Frustrating spins 1 on a ring of 6 with one edge capped

All 7 sites have spin s = 1. H = Σ J Sᵢ·Sⱼ over 8 bonds:
J = 2 on 1–2, 1–6, 2–3, 3–4, 4–5, 5–6
J = 1 on 2–7
J = x on 1–7
As x rises from 0, bound the first point x* at which the ground state's total spin changes.

Bounds are rounded outwards (lower ones down, upper ones up), and the intercepts and slopes of the states' lines are rounded up.

Write H = A + xB. For x ≤ 0, Lieb–Mattis applies to the sublattices {1,3,5,7} and {2,4,6}, of spins 4×1 = 4 and 3×1 = 3, so S = 1. Let E be the lowest energy with S = 1, and F that of the other 7 sectors. Certified diagonalization (<0.1 s) gives, at x = 0:
S | multiplets | energy ≥ | slope ⟨B⟩ ≤
0 | 36 | −16.341 | −0.277
1 | 91 | −17.849 | 0.772
2 | 105 | −16.021 | 0.666
3 | 84 | −12.879 | 0.675
4 | 49 | −8.301 | 0.717
The 3 sectors left out have energy ≥ −2.440.

Split B into solvable pieces:
  S₁·S₇ ≥ −1×(1 + 1) = −2
So B ≥ −2. By Weyl, F ≥ −16.341 − 2x while E's state at x = 0 gives E ≤ −17.848 + 0.772x, so x* ≥ 1.507/2.772 ≥ 0.543.

E and F are concave, so they lie above their chords and below their states' lines ⟨A⟩ + x⟨B⟩. The spin holds while one of E's lines is under F's chords, and has changed once one of F's lines is under E's chords.
x = 2: E ≥ −18.3 with line −15.674 − 1.312x, and F ≥ −17.79 (S = 0) with line −15.843 − 0.972x.
  −17.848 + 0.772x minus F's chord is −1.507 at 0 and 1.486 at 2, so x* ≥ 2×1.507/2.993 ≥ 1.00.
x = 1: E ≥ −17.404 with line −17.221 − 0.181x, and F ≥ −16.905 (S = 0) with line −16.13 − 0.773x.
  [1, 2] is safe: at worst, where two of E's lines meet at 1.547/1.131, −17.468 < −17.231.

So S = 1 for every x up to 2, and x* is larger, if it exists. Classical spins start to cant near 0.706. Further diagonalization finds a ground state with S = 1 at x = 3, 5 and 10.